Limits on short-range order in an alloy on the honeycomb lattice

The infinite honeycomb lattice consists of the integer points (x, y) with x − y not divisible by 3, with metric R² = x² + xy + y². A fraction θ of the sites hold solute atoms (n = 1), and the rest host atoms (n = 0). Each symmetry class of pairs has a mean P = ⟨nᵢnⱼ⟩ and a Warren–Cowley parameter α = (P − θ²)/(θ − θ²).

class | R² | example | pairs per site
1 | 1 | (1,0) to (0,1) | 3/2
2 | 3 | (2,0) to (0,1) | 3
3 | 4 | (−1,0) to (1,0) | 3/2

Bound α₃ from both sides, over all arrangements with (θ, α₁, α₂) = (2/5, 0.1, 0.75), (1/4, 0.7, 0.7), (1/2, 0.7, 0.4), (1/4, 0.25, 0), (1/2, −0.8, 0.7), (1/2, 0.05, −0.2), (2/5, −0.15, −0.3), (1/6, −0.2, 0) or (1/5, 0.15, −0.25).

An inequality that holds in every state of a small cluster can be averaged over all the cluster's symmetry images. That makes it a linear constraint on the moments (θ, P₁, P₂, P₃) in any configuration, periodic or not. Below, a, b, c, … are the values on a cluster's sites, in order, and brackets give the classes of their pairs. Coexisting domains of periodic structures attain any weighted mean of their moments.

For (2/5, 0.1, 0.75), P = (4 + 6α)/25.
Trivially P₁ ≥ 0, so α₁ ≥ −2/3. Let I be solute atoms only where 2x − 5y ≡ 1, 2, 5, 13, 16, 17 mod 24 (16-site cell), with moments (3/8, 0, 1/6, 1/6). Let II be solute atoms only where x − y ≡ 2 mod 3 (2-site cell), with moments (1/2, 0, 1/2, 0). The mixture (4/5) I + (1/5) II attains it.
On the pair a (1,0), b (0,1) [in class 1], L₁ = ⟨a(1−b)⟩ = θ − P₁ ≥ 0.
P₁ = θ − L₁ ≤ 2/5, so α₁ ≤ 1. Let III be the pure host, with moments (0, 0, 0, 0). Let IV be the pure solute, with moments (1, 1, 1, 1). The mixture (3/5) III + (2/5) IV attains it.

Now fix α₁ = 0.1, so that P₁ = 23/125.
On the equilateral triangle a (2,0), b (0,1), c (1,2) [all pairs in class 2], the integer N = a+b+c has ⟨N⟩ = 3θ and ⟨N²⟩ = 3θ + 6P₂, so (N−1)(N−2) ≥ 0 gives L₂ = 1 − 3θ + 3P₂ ≥ 0.
P₂ = (3θ + L₂ − 1)/3 ≥ 1/15, so α₂ ≥ −7/18. Let V be solute atoms only where x ≡ 0 mod 3 (6-site √3×√3 cell), with moments (1/3, 1/9, 0, 1/9). Let VI be solute atoms only where x + y ≡ 0 mod 2 (4-site cell), with moments (1/2, 1/6, 1/6, 1/2). Let VII be solute atoms only where x − y ≡ 1, 2 mod 6 (4-site cell), with moments (1/2, 1/3, 1/6, 0). The mixture (3/5) V + (12/125) VI + (38/125) VII attains it.
On (2,0), (0,1) [in class 2], L₃ = ⟨b(1−a)⟩ = θ − P₂ ≥ 0.
P₂ = θ − L₃ ≤ 2/5, so α₂ ≤ 1. The mixture (48/125) III + (54/125) II + (23/125) IV attains it.

Now fix α₂ = 0.75, so that P₁ = 23/125 and P₂ = 17/50.
On (−1,0), (1,0), (0,1) [bc in class 1; ac in 2; ab in 3], (a+b−c)(a+b−c−1) ≥ 0 gives L₄ = θ − P₁ − P₂ + P₃ ≥ 0.
P₃ = P₁ + P₂ + L₄ − θ ≥ 31/250, so α₃ ≥ −3/20. The mixture (81/250) III + (93/250) II + (9/50) VII + (31/250) IV attains it.
On the sites of L₄, (b+c−a)(b+c−a−1) ≥ 0 gives L₅ = θ + P₁ − P₂ − P₃ ≥ 0.
P₃ = θ + P₁ − P₂ − L₅ ≤ 61/250, so α₃ ≤ 7/20. The mixture (177/500) III + (39/125) II + (9/50) VI + (77/500) IV attains it. These bounds on α₃ span 30% of a lone pair's range, −2/3 to 1.

For (1/4, 0.7, 0.7), P = (1 + 3α)/16, so P₁ = 31/160 and P₂ = 31/160.
P₃ = P₁ + P₂ + L₄ − θ ≥ 11/80, so α₃ ≥ 2/5. The mixture (51/80) III + (9/160) II + (27/160) VII + (11/80) IV attains it.
P₃ = θ + P₁ − P₂ − L₅ ≤ 1/4, so α₃ ≤ 1. The mixture (213/320) III + (27/160) VI + (53/320) IV attains it. These bounds on α₃ span 45% of a lone pair's range, −1/3 to 1. They rule out α₃ = 0.

For (1/2, 0.7, 0.4), P = (1 + α)/4, so P₁ = 17/40 and P₂ = 7/20.
P₃ = P₁ + P₂ + L₄ − θ ≥ 11/40, so α₃ ≥ 1/10. The mixture (11/40) III + (9/20) VII + (11/40) IV attains it.
On a (1,0), b (2,0), c (0,1), d (2,1), e (0,2) [ab, ac, bd, ce in 1; ad, ae, bc, de in 2; be, cd in 3], N = a−b−c+d+e has ⟨N⟩ = θ and ⟨N²⟩ = 5θ − 8P₁ + 8P₂ − 4P₃, so N(N−1) ≥ 0 gives L₆ = θ − 2P₁ + 2P₂ − P₃ ≥ 0.
P₃ = θ − 2P₁ + 2P₂ − L₆ ≤ 7/20, so α₃ ≤ 2/5. Let VIII be solute atoms only where y ≡ 0, 1 mod 4 (8-site cell), with moments (1/2, 1/3, 1/6, 1/6). The mixture (11/40) III + (9/20) VIII + (11/40) IV attains it. These bounds on α₃ span 15% of a lone pair's range, −1 to 1. They rule out α₃ = 0.

For (1/4, 0.25, 0), P = (1 + 3α)/16, so P₁ = 7/64 and P₂ = 1/16.
Trivially P₃ ≥ 0, so α₃ ≥ −1/3. Let IX be solute atoms only at (0,1), (1,3), with periods (2,2), (−2,4) (8-site 2×2 cell), with moments (1/4, 1/12, 0, 0). The mixture (17/64) III + (15/32) IX + (7/128) II + (27/128) VII attains it.
P₃ = θ − 2P₁ + 2P₂ − L₆ ≤ 5/32, so α₃ ≤ 1/2. The mixture (7/16) III + (3/16) V + (7/32) VI + (5/32) VIII attains it. These bounds on α₃ span 63% of a lone pair's range, −1/3 to 1.

For (1/2, −0.8, 0.7), P = (1 + α)/4, so P₁ = 1/20 and P₂ = 17/40.
On the sites of L₆, N = a+b+c+d+e has ⟨N⟩ = 5θ and ⟨N²⟩ = 5θ + 8P₁ + 8P₂ + 4P₃, so (N−2)(N−3) ≥ 0 gives L₇ = 3 − 10θ + 4P₁ + 4P₂ + 2P₃ ≥ 0.
P₃ = (10θ + L₇ − 3 − 4P₁ − 4P₂)/2 ≥ 1/20, so α₃ ≥ −4/5. Let X be solute atoms only where 4x − y ≡ 1, 2, 4, 11 mod 12 (8-site cell), with moments (1/2, 1/6, 1/6, 1/3). The mixture (31/40) II + (3/20) X + (3/40) VII attains it.
P₃ = θ + P₁ − P₂ − L₅ ≤ 1/8, so α₃ ≤ −1/2. The mixture (1/80) III + (3/4) II + (9/40) VI + (1/80) IV attains it. These bounds on α₃ span 15% of a lone pair's range, −1 to 1. They rule out α₃ = 0.

For (1/2, 0.05, −0.2), P = (1 + α)/4, so P₁ = 21/80 and P₂ = 1/5.
P₃ = (10θ + L₇ − 3 − 4P₁ − 4P₂)/2 ≥ 3/40, so α₃ ≥ −7/10. The mixture (1/10) II + (9/40) X + (27/40) VII attains it.
P₃ = θ − 2P₁ + 2P₂ − L₆ ≤ 3/8, so α₃ ≤ 1/2. The mixture (1/20) III + (21/40) VI + (3/8) VIII + (1/20) IV attains it. These bounds on α₃ span 60% of a lone pair's range, −1 to 1.

For (2/5, −0.15, −0.3), P = (4 + 6α)/25, so P₁ = 31/250 and P₂ = 11/125.
On the regular hexagon a (1,0), b (2,0), c (0,1), d (2,1), e (0,2), f (1,2) [ab, ac, bd, ce, df, ef in 1; ad, ae, bc, bf, cf, de in 2; af, be, cd in 3], N = a+b+c+d+e+f has ⟨N⟩ = 6θ and ⟨N²⟩ = 6θ + 12P₁ + 12P₂ + 6P₃, so (N−2)(N−3) ≥ 0 gives L₈ = 1 − 4θ + 2P₁ + 2P₂ + P₃ ≥ 0.
P₃ = 4θ + L₈ − 1 − 2P₁ − 2P₂ ≥ 22/125, so α₃ ≥ 1/15. The mixture (3/5) V + (8/125) II + (41/125) X + (1/125) VII attains it.
P₃ = θ − 2P₁ + 2P₂ − L₆ ≤ 41/125, so α₃ ≤ 7/10. Let XI be solute atoms only at (0,1), (2,1), with periods (2,2), (−2,4) (8-site 2×2 cell), with moments (1/4, 0, 0, 1/4). The mixture (32/125) XI + (27/125) V + (57/125) VI + (9/125) VIII attains it. These bounds on α₃ span 38% of a lone pair's range, −2/3 to 1. They rule out α₃ = 0.

For (1/6, −0.2, 0), P = (1 + 5α)/36, so P₁ = 0 and P₂ = 1/36.
Trivially P₃ ≥ 0, so α₃ ≥ −1/5. Let XII be solute atoms only at (0,1), with periods (3,0), (0,3) (6-site √3×√3 cell), with moments (1/6, 0, 0, 0). The mixture (1/9) III + (5/6) XII + (1/18) II attains it.
P₃ = θ + P₁ − P₂ − L₅ ≤ 5/36, so α₃ ≤ 4/5. The mixture (7/18) III + (5/9) XI + (1/18) II attains it. These bounds on α₃ span 83% of a lone pair's range, −1/5 to 1.

For (1/5, 0.15, −0.25), P = (1 + 4α)/25, so P₁ = 8/125 and P₂ = 0.
Trivially P₃ ≥ 0, so α₃ ≥ −1/4. The mixture (23/125) III + (6/125) XII + (96/125) IX attains it.
P₃ = θ − 2P₁ + 2P₂ − L₆ ≤ 9/125, so α₃ ≤ 1/5. The mixture (49/125) III + (4/125) XI + (72/125) V attains it. These bounds on α₃ span 36% of a lone pair's range, −1/4 to 1.

The searches whose results were kept took 0.02 s, with candidate clusters and inequalities already listed.